A Bose mixture of 10 + 8 particles with masses 1 and 2

In the 3D continuum (ħ = 1), 10 bosons A of mass 1 and 8 bosons B of mass 2 attract through −g/r, with g = 2 for AA, 1 for BB and 1 for AB. Bound the lowest energy E at zero total momentum.

Final and intermediate bounds are rounded outwards (lower ones down, upper ones up). Gaps come from the printed bounds.

1. Sharing the kinetic energy. Give like pairs k = (pᵢ − pⱼ)/2, and unlike ones, with i in A, k = xpᵢ − ypⱼ, where x + y = 1. Each k is conjugate to its pair's separation, so if the kinetic energy is Σ ak², H is a sum of hydrogen atoms, each at least −g²/(4a). Let S and S′ be each species' sum of p², and ±Q its total momentum. Then Σ k² is (10S − Q²)/4 over AA, (8S′ − Q²)/4 over BB, and 8x²S + 10y²S′ + 2xyQ² over AB. Matching the kinetic energy fixes the three a. The best x below comes from a scan.
x = 1/2: (11/81)(10S − Q²)/4 + (2/81)(8S′ − Q²)/4 + (13/162)(2S + 5S′/2 + Q²/2) = S/2 + S′/4,
so E ≥ −(45·2²/(11/81) + 28·1²/(2/81) + 80·1²/(13/162))/4 ≥ −864.1.
x = 2/3: (1/13)(10S − Q²)/4 + (1/13)(8S′ − Q²)/4 + (9/104)(32S/9 + 10S′/9 + 4Q²/9) = S/2 + S′/4,
so E ≥ −(45·2²/(1/13) + 28·1²/(1/13) + 80·1²/(9/104))/4 = −8164/9 ≥ −907.2.
x = 0.57: (22355/196249)(10S − Q²)/4 + (9508/196249)(8S′ − Q²)/4 + (16250/196249)(2.5992S + 1.849S′ + 0.4902Q²) = S/2 + S′/4,
so E ≥ −(45·2²/(22355/196249) + 28·1²/(9508/196249) + 80·1²/(16250/196249))/4 ≥ −781.1.

2. Local energy. For ψ > 0, E is at least the least Hψ/ψ (Barta). Take a product of e^(−cr) over pairs, with c = μg and μ the reduced mass. Every 1/r cancels, each pair leaves −c²/(2μ), and each angle leaves −w cos θ, with w the product of the corner's two c over its mass. Maximize each triangle's three angles together. With unit vectors eᵢ along the opposite sides, taken round the triangle, Σ wᵢ cos θᵢ = w₁w₂w₃(Σ 1/wᵢ² − |Σ eᵢ/wᵢ|²)/2. Drop the square, unless one 1/w outweighs the other two: then the maximum is on a line, the two larger w less the smallest. Here c = 1 for AA, 1 for BB and 2/3 for AB, and the pairs leave −45 − 28·(1/2) − 80·(1/3) = −257/3.
120 triangles AAA: w = 1, 1, 1 give at most 3·1/2 = 1.5
360 triangles AAB: w = 2/3, 2/3, 2/9 give at most 2/3 + 2/3 − 2/9 ≤ 1.112
280 triangles ABB: w = 4/9, 1/3, 1/3 give at most ((4/9)·(1/3)/(1/3) + (4/9)·(1/3)/(1/3) + (1/3)·(1/3)/(4/9))/2 ≤ 0.5695
56 triangles BBB: w = 1/2, 1/2, 1/2 give at most 3·(1/2)/2 = 0.75
So E ≥ −257/3 − 120·1.5 − 360·1.112 − 280·0.5695 − 56·0.75 ≥ −867.5.

3. Product states. Any state bounds E from above, by −V²/(4T) after the best dilation, where V is its attraction and T its kinetic energy less the centre of mass's. N particles of mass m add N(1/m − 1/26)⟨p²⟩/2 to T. Clouds from e^(−ar) and e^(−br) have ⟨1/r₁₂⟩ = ab(a² + 3ab + b²)/(a + b)³, which is 5a/8 at a = b. For e^(−ar²/2) and e^(−br²/2) it's 2√(ab/(π(a + b))). T is 125/26 of an A's ⟨p²⟩ plus 24/13 of a B's.
With A in e^(−6r) and B in e^(−7r), T = (125/26)·36 + (24/13)·49 = 3426/13 and V = 90·5·6/8 + 28·5·7/8 + 80·6·7·(6² + 3·6·7 + 7²)/13³ ≥ 782.69. So E ≤ −782.69²/(4·(3426/13)) ≤ −581.1.
With A in e^(−3r²/2) and B in e^(−2r²), T = 1.5·((125/26)·3 + (24/13)·4) = 1701/52 and V = (2/√π)(90·√(3/2) + 28·√2 + 80·√(12/7)) ≥ 287.25. So E ≤ −287.25²/(4·(1701/52)) ≤ −630.6.

Result: −781.1 ≤ E ≤ −630.6. Relative to the trial state's total binding, 630.6, the gaps are 37.0% (shared kinetic energy at x = 1/2), 43.9% (shared kinetic energy at x = 2/3), 23.9% (shared kinetic energy at x = 0.57) and 37.6% (local energy). Alone, each species' energy is at least −N²(N − 1)mg²/16 (Hall–Post), or −225 − 56 in all, so mixing gains at least 349.6.

Second case. 10 bosons A of mass 1 and 8 bosons B of mass 2 attract through −g/r, with g = 4 for AA, 1 for BB and 2 for AB.

1. Sharing the kinetic energy.
x = 1/2: (11/81)(10S − Q²)/4 + (2/81)(8S′ − Q²)/4 + (13/162)(2S + 5S′/2 + Q²/2) = S/2 + S′/4,
so E ≥ −(45·4²/(11/81) + 28·1²/(2/81) + 80·2²/(13/162))/4 ≥ −2606.
x = 2/3: (1/13)(10S − Q²)/4 + (1/13)(8S′ − Q²)/4 + (9/104)(32S/9 + 10S′/9 + 4Q²/9) = S/2 + S′/4,
so E ≥ −(45·4²/(1/13) + 28·1²/(1/13) + 80·2²/(9/104))/4 = −30199/9 ≥ −3356.
x = 0.52: (815/6272)(10S − Q²)/4 + (199/6272)(8S′ − Q²)/4 + (8125/100352)(2.1632S + 2.304S′ + 0.4992Q²) = S/2 + S′/4,
so E ≥ −(45·4²/(815/6272) + 28·1²/(199/6272) + 80·2²/(8125/100352))/4 ≥ −2594.

2. Local energy. Here c = 2 for AA, 1 for BB and 4/3 for AB, and the pairs leave −45·4 − 28·(1/2) − 80·(4/3) = −902/3.
120 triangles AAA: w = 4, 4, 4 give at most 3·4/2 = 6
360 triangles AAB: w = 8/3, 8/3, 8/9 give at most 8/3 + 8/3 − 8/9 ≤ 4.445
280 triangles ABB: w = 16/9, 2/3, 2/3 give at most ((16/9)·(2/3)/(2/3) + (16/9)·(2/3)/(2/3) + (2/3)·(2/3)/(16/9))/2 ≤ 1.903
56 triangles BBB: w = 1/2, 1/2, 1/2 give at most 3·(1/2)/2 = 0.75
So E ≥ −902/3 − 120·6 − 360·4.445 − 280·1.903 − 56·0.75 = −239678/75 ≥ −3196.

3. Product states. T is 125/26 of an A's ⟨p²⟩ plus 24/13 of a B's.
With A in e^(−r) and B in e^(−r), T = 125/26 + 24/13 = 173/26 and V = 180·5·1/8 + 28·5·1/8 + 160·5·1/8 = 230. So E ≤ −230²/(4·(173/26)) ≤ −1987.
With A in e^(−r²/2) and B in e^(−r²/2), T = 1.5·(125/26 + 24/13) = 519/52 and V = (2/√π)(180·√(1/2) + 28·√(1/2) + 160·√(1/2)) ≥ 293.62. So E ≤ −293.62²/(4·(519/52)) ≤ −2159.

Result: −2594 ≤ E ≤ −2159. Relative to the trial state's total binding, 2159, the gaps are 20.7% (shared kinetic energy at x = 1/2), 55.4% (shared kinetic energy at x = 2/3), 20.1% (shared kinetic energy at x = 0.52) and 48.0% (local energy). Alone, each species' energy is at least −N²(N − 1)mg²/16 (Hall–Post), or −900 − 56 in all, so mixing gains at least 1203.

Third case. 10 bosons A of mass 1 and 8 bosons B of mass 2 attract through −g/r, with g = 2 for AA, 3 for BB and 4 for AB.

1. Sharing the kinetic energy.
x = 1/2: (11/81)(10S − Q²)/4 + (2/81)(8S′ − Q²)/4 + (13/162)(2S + 5S′/2 + Q²/2) = S/2 + S′/4,
so E ≥ −(45·2²/(11/81) + 28·3²/(2/81) + 80·4²/(13/162))/4 ≥ −6871.
x = 2/3: (1/13)(10S − Q²)/4 + (1/13)(8S′ − Q²)/4 + (9/104)(32S/9 + 10S′/9 + 4Q²/9) = S/2 + S′/4,
so E ≥ −(45·2²/(1/13) + 28·3²/(1/13) + 80·4²/(9/104))/4 = −45916/9 ≥ −5102.

2. Local energy. Here c = 1 for AA, 3 for BB and 8/3 for AB, and the pairs leave −45 − 28·(9/2) − 80·(16/3) = −1793/3.
120 triangles AAA: w = 1, 1, 1 give at most 3·1/2 = 1.5
360 triangles AAB: w = 8/3, 8/3, 32/9 give at most ((32/9)·(8/3)/(8/3) + (32/9)·(8/3)/(8/3) + (8/3)·(8/3)/(32/9))/2 ≤ 4.556
280 triangles ABB: w = 64/9, 4, 4 give at most ((64/9)·4/4 + (64/9)·4/4 + 4·4/(64/9))/2 ≤ 8.237
56 triangles BBB: w = 9/2, 9/2, 9/2 give at most 3·(9/2)/2 = 6.75
So E ≥ −1793/3 − 120·1.5 − 360·4.556 − 280·8.237 − 56·6.75 = −382664/75 ≥ −5103.

3. Product states. T is 125/26 of an A's ⟨p²⟩ plus 24/13 of a B's.
With A in e^(−7r) and B in e^(−10r), T = (125/26)·49 + (24/13)·100 = 10925/26 and V = 90·5·7/8 + 84·5·10/8 + 320·7·10·(7² + 3·7·10 + 10²)/17³ ≥ 2555.5. So E ≤ −2555.5²/(4·(10925/26)) ≤ −3885.
With A in e^(−r²/2) and B in e^(−r²), T = 1.5·(125/26 + (24/13)·2) = 51/4 and V = (2/√π)(90·√(1/2) + 84·√1 + 320·√(2/3)) ≥ 461.41. So E ≤ −461.41²/(4·(51/4)) ≤ −4174.

Result: −5102 ≤ E ≤ −4174. Relative to the trial state's total binding, 4174, the gaps are 64.6% (shared kinetic energy at x = 1/2), 22.2% (shared kinetic energy at x = 2/3) and 22.3% (local energy). Alone, each species' energy is at least −N²(N − 1)mg²/16 (Hall–Post), or −225 − 504 in all, so mixing gains at least 3445.